Is there a gap in a qutrit chain with the moves 01 ↔ 20, 11 ↔ 12 and 21 ↔ 22?

Each site of an infinite chain has the states |0⟩, |1⟩, |2⟩, and H = Σhᵢ, where hᵢ acts on 2 consecutive sites as 2P₁ + P₂ + 3P₃ + P₄, with orthogonal projectors on
P₁: |01⟩ − 2|20⟩
P₂: 2|11⟩ + |12⟩
P₃: |21⟩ − 3|22⟩
P₄: |02⟩
Bound Δ, the infimum of the positive spectrum over all finite defects and domain walls between zero-energy states.

All bounds are rounded outwards (lower ones down, upper ones up). The percentage width comes from the printed bounds, as does the percentage after “at least”, which is rounded down.

The moves conserve the count N(1) + N(2). Up to period 3, the repeating pattern on which no term acts is 0.

Upper bounds. H maps a finite defect in such patterns only to other shapes and positions of it, and any positive level among these is at least Δ. A search of hundreds of defects for low levels gave these examples:
- …000 102 000…, …000 2002 000…, …000 1001 000… and …000 20001 000… form a closed class, which stays in place. On it 5H = [[15,−4,−4,0], [−4,26,0,−4], [−4,0,4,−4], [0,−4,−4,15]]. Here the lowest level is (15 − √185)/5 ≤ 0.2798.
- …000 1 000… and …000 2 000… form a closed class, which stays in place. On it 5H = [[2,−4], [−4,13]]. Here the lowest level is (15 − √185)/10 ≤ 0.1399.

On 3 sites, h₁+h₂ splits the strings on which it acts into connected classes:
001 020: [[2,−4], [−4,13]]/5, characteristic polynomial 5x² − 15x + 2, eigenvalues (15 − √185)/10, (15 + √185)/10
002 (and 1 more with this spectrum): 1
010 200: [[2,−4], [−4,8]]/5, eigenvalues 0, 2
011 012 201 202 210 220: [[12,4,−8,0,0,0], [4,6,0,−8,0,0], [−8,0,20,0,0,−8], [0,−8,0,26,0,0], [0,0,0,0,3,−9], [0,0,−8,0,−9,43]]/10, eigenvalues 0.0649, 0.141, 0.842, 2.32, …
021 022: [[13,−9], [−9,37]]/10, eigenvalues 1, 4
101 110 120: [[2,0,−4], [0,4,2], [−4,2,9]]/5, characteristic polynomial x(25x² − 75x + 42), eigenvalues 0, (15 − √57)/10, (15 + √57)/10
111 112 121 122: [[16,4,4,0], [4,10,0,4], [4,0,5,−9], [0,4,−9,29]]/10, characteristic polynomial 625x⁴ − 3750x³ + 6625x² − 3500x + 294, eigenvalues 0.103, 0.740, 1.89, 3.27
211 212 221 222: [[11,4,−9,0], [4,5,0,−9], [−9,0,30,−9], [0,−9,−9,54]]/10, eigenvalues 0.150, 0.866, 3.14, 5.85

Lower bounds. Let εₘ be the least nonzero level of m consecutive terms with open ends. Terms more than 1 apart commute, so their products are ≥ 0, and ‖h‖ ≤ 3. Squaring the block and adding its translates, as Knabe did, then gives Δ ≥ (mεₘ − 3)/(m − 1), which no length below makes positive. More flexibly, a semidefinite program makes Σᵢⱼhᵢhⱼ/(m − |i − j|) − γΣhᵢ/m + Y⊗1 − 1⊗Y ≥ 0 on the block, where Y acts on the excited states of m − 1 terms, within each class of strings that they connect. Over all translates Y cancels and only distant products are missing, so H² ≥ γH and Δ ≥ γ.
m | largest matrix | εₘ ≥ | in the class of | unknowns in Y | γ | seconds
2 | 6 | 0.0648 | 011 | 4 | fails (≈ −2.7) | 0.03
3 | 16 | 0.0276 | 0101 | 53 | fails (≈ −0.19) | 0.06
4 | 40 | 0.0276 | 01010 | 354 | 0.0610 | 0.3
5 | 104 | 0.0276 | 010100 | 2482 | 0.128 | 6
6 | 304 | 0.0276 | 0101000 | – | not run | 0.2

What mattered at m = 4. Each version of that inequality is limited by a worst block state (uncertified), whose products at distance 0, 1, … add up to about the best γ, in units of its energy. With Y = 0 it has 41, 56, 3, <1% of its energy on successive terms, whereas Y forces equal shares.
version | % of its energy in the leading parts of h | products by distance | γ
Y = 0 | P₃: 57, P₁: 40, P₂: 3, the rest: <1 | 2.549, −3.311, 0.115, 0.002 | none
no products beyond distance 1 | P₄: 57, P₁: 36, P₂: 7, the rest: <1 | 1.367, −1.802 | none
full | P₄: 63, P₁: 35, P₂: 2, the rest: <1 | 1.3556, −1.6281, 0.3201, 0.0135 | 0.0610

So 0.128 ≤ Δ ≤ 0.1399, a width of 8.5% of the upper bound. The level ε₆ ≤ 0.0277, with 14, 75, 11, ≈0, ≈0, ≈0% of its energy on successive terms, lies at least 78% below Δ: the ends put it inside the bulk gap.